Weighted clusters for the mixed-spin (1/2, 1) Heisenberg model on the simplex-decorated hyperhoneycomb lattice, J = (−1, 0.2, 0.8, 1)

Spins 1/2 (A sites) and 1 (B sites) sit on the infinite hyperhoneycomb lattice with every site replaced by a fully connected group of sites, one for each of its bonds. Its 3D cell has twelve sites (A1 to A8, B1 to B4), and B4(0,0,−1) is B4 shifted by (0,0,−1) cells. Each cell's 18 bonds form four symmetry classes:
class 1, J₁ = −1: A1–B1, A2–B2, A3–B1, A4–B3, A5–B3, A6–B4, A7–B2, A8–B4 (making three-site paths)
class 2, J₂ = 0.2: A1–A3, A2–A7, A4–A5, A6–A8 (making dimers)
class 3, J₃ = 0.8: B1–B3, B2–B4(0,0,−1) (making dimers)
class 4, J₄ = 1: A1–A2, A3–A7(0,1,0), A4–A6, A5–A8(−1,0,0) (making dimers)
H = Σ J Sᵢ·Sⱼ counts each bond once, with ħ = 1. Bound the ground-state energy per site, e.

Bounds are rounded outwards (lower ones down, upper ones up). Unless stated otherwise, gaps and percentages come from the printed numbers.

Let c₁, c₂, c₃, c₄ be the means of ⟨S·S⟩ over each class. Then e = −(2/3)c₁ + (1/15)c₂ + (2/15)c₃ + (1/3)c₄. Adding angular momenta shows −c₁ ≥ −1/2 on a bond, c₃ ≥ −2 on a bond, c₄ ≥ −3/4 on a bond and c₂ + c₄ ≥ −1 on a two-arm star (A1, A2, A3). Multiplying by 2/3, 2/15, 4/15 and 1/15 and summing gives e ≥ −0.8667.

Any state bounds e from above. These repeat a unit along the given cell vectors, perhaps with commuting or disjoint gates on top, so that interval arithmetic can evaluate them on the infinite lattice.
optimized unit | repeated by | e ≤
twelve unentangled spins | (1,0,0) (0,1,0) (0,0,1) | −0.5333
twelve spins with 18 commuting gates exp(−iθSᶻSᶻ), one a bond, in local axes | (1,0,0) (0,1,0) (0,0,1) | −0.6149
one 12-site cluster | (1,0,0) (0,1,0) (0,0,1) | −0.6319
two 12-site clusters joined by four 3-site gates | (1,1,−2) (1,0,0) (0,1,0) | −0.6327

For Anderson's cluster bound, spread one cell's total couplings, −8 for c₁, 0.8 for c₂, 1.6 for c₃ and 4 for c₄, over the matching terms in a cluster, to make an operator W. Averaged over its symmetry copies, ⟨W⟩ = 12e in the ground state, so e ≥ λ/12 for its lowest eigenvalue λ. The weights can be tuned, and other terms added with weights that cancel over equivalent places, since neither changes that average. These are five of 36 clusters tried with tuned weights, each the best trade-off of bound and simplicity in its size range, except III, picked as a weaker contrast:
I, A1 with its three neighbours and two further sites: A1, A3, B1, A2, B3, B2
II, a class-1 bond with two of its three neighbours and four further sites: A1, B1, B3, A2, A7, B2, A4, A5
III, a class-3 bond with its four neighbours and four further sites: B1, B3, A1, A3, A4, A5, A2, A6, A7(0,1,0), A8(−1,0,0)
IV, A1 with its three neighbours and seven further sites: A1, A3, B1, A2, B2, A7, A7(0,1,0), B3, B2(0,1,0), A4, A5
V, a class-4 bond with its four neighbours and six further sites: A1, A2, B1, B2, A3, A7, B3, B4(0,0,−1), A4, A5, A6(0,0,−1), A8(0,0,−1)

The table has certified lower bounds on e, with the number of free weights in brackets. The gap is from a row's best bound to the best trial state's energy, relative to that energy's magnitude, 0.6327.
cluster | sites | bonds by class | equal weights | tuned weights | added pair terms | added four-site terms | gap | seconds
I | 6 | 3+1+1+1 | −0.6955 | −0.6851 (2) | −0.6849 (4) | −0.6849 (5) | 8.3% | <0.1
II | 8 | 5+2+1+1 | −0.7027 | −0.6731 (4) | −0.6729 (6) | none free | 6.4% | 0.2
III | 10 | 4+2+1+4 | −0.6798 | none free | none free | none free | 7.4% | <0.1
IV | 11 | 7+3+1+2 | −0.6858 | −0.6652 (8) | −0.6642 (26) | not run | 5.0% | 6
V | 12 | 8+4+2+1 | −0.7202 | −0.6704 (3) | −0.6657 (6) | not run | 5.2% | 1
On IV, tuned weights close 39% of the gap from −0.6858 and added pair terms 1.9%. The 8 sites of II beat the 10 of III by 0.0069.

Number the sites of IV from 1 to 11. Each row's terms share its weight evenly.
for | terms | equal weight | mean in a ground state of that W | tuned weight
c₁ | 1–3 | −8/7 | 0.304 | −2.21
c₁ | 2–3 | −8/7 | 0.309 | −2.12
c₁ | 4–5 | −8/7 | 0.353 | −0.98
c₁ | 5–6 | −8/7 | 0.494 | 0.05
c₁ | 7–9 | −8/7 | 0.377 | −0.93
c₁ | 8–10, 8–11 | −16/7 | 0.436 | −1.81
c₂ | 1–2 | 4/15 | 0.085 | 0.37
c₂ | 4–6 | 4/15 | 0.143 | −0.2
c₂ | 10–11 | 4/15 | 0.250 | 0.63
c₃ | 3–8 | 1.6 | −1.722 | 1.6
c₄ | 1–4 | 2 | −0.633 | 2.09
c₄ | 2–7 | 2 | −0.620 | 1.91
Equal weights let c₁ be 0.304 on 1–3 but 0.494 on the equivalent 5–6. Tuning gives these two terms the weights −2.2 and 0.050, and both means become 0.385 in a mixture of the tuned W's lowest states. For total Sᶻ = 1/2, 3/2, 5/2, 7/2, 9/2, W's lowest levels are −7.9851, −7.9851, −7.9827, −7.9821, −6.9057, and no other sector goes below the least of them. With these rounded weights, interval Cholesky factorization proves W ≥ −7.9852, so e ≥ −0.6655. The table's −0.6652 comes from a separate certificate, with the weights tuned to seven decimals.

That optimum still tells apart operators that the lattice makes equivalent. Added terms equalize the sets (a), (b) and (c) in turn, each the best of up to four tried, using seven of the 18 further free weights.
set | added terms | mean just before its turn | weight
(a) | S·S on 1–9 | −0.328 | −0.042
(a) | S·S on 2–5 | −0.330 | −0.06
(a) | S·S on 3–6 | −0.270 | 0.102
(b) | S·S on 1–8 | −0.457 | −0.694
(b) | S·S on 2–8 | −0.458 | −0.738
(b) | S·S on 3–10, 3–11 | −0.452 | 1.432
(c) | S·S on 1–5 | −0.437 | 0.407
(c) | S·S on 2–9 | −0.437 | 0.492
(c) | S·S on 3–4 | −0.441 | −0.372
(c) | S·S on 3–7 | −0.441 | −0.527
The twelve earlier weights are now −4.221, −4.488, −0.284, 0.046, −0.005, 0.952, 0.658, −0.061, 0.203, 1.6, 2.082, 1.918. With this rounding, W ≥ −7.9732, so e ≥ −0.6645, a gain of 0.001. With unrounded weights, the three steps bring 29%, 49% and 22% of the gain. The table's −0.6642 comes from a separate certificate, with all 26 free weights tuned to seven decimals.

The best lower bound is the table's entry for IV with added pair terms, whose certificate isn't printed. So −0.6642 ≤ e ≤ −0.6327, which is 0.0994 to 0.1309 below the unentangled state's −0.5333. Diagonalizing 12 sites with periods (1,0,0) (0,1,0) (0,0,1) gives an uncertified −0.6655, which the lower bound rules out for the infinite lattice.
uncertified mean | optimum of cluster IV | best trial state | difference × coefficient in e
c₁ | 0.3830 | 0.3799 | 0.0021
c₂ | 0.1382 | 0.1600 | 0.0015
c₃ | −1.6873 | −1.5996 | 0.0117
c₄ | −0.5793 | −0.5307 | 0.0162
The last column adds up to 0.0315, which is cluster IV's gap.

Retuning cluster IV, without added terms, at other values of J₃ gives these bounds, beside its uncertified means:
J₃ | e ≥ | c₁ | c₂ | c₃ | c₄
0.2 | −0.5064 | 0.43 | 0.16 | −1.41 | −0.54
0.4 | −0.5564 | 0.42 | 0.15 | −1.56 | −0.55
0.6 | −0.6098 | 0.40 | 0.15 | −1.64 | −0.57
1 | −0.7222 | 0.37 | 0.13 | −1.73 | −0.59
1.2 | −0.7802 | 0.36 | 0.13 | −1.75 | −0.60
1.6 | −0.8988 | 0.33 | 0.11 | −1.80 | −0.62
Used as a trial state at another J₃, the original ground state has energy e + ((1/6)c₃)(J₃ − 0.8), which can't be below that row's bound. Since e ≤ −0.6327, J₃ = 1.6 gives c₃ ≥ (−0.8988 + 0.6327)/(2/15) ≥ −1.996 and J₃ = 0.2 gives c₃ ≤ (−0.5064 + 0.6327)/(−0.1) ≤ −1.263.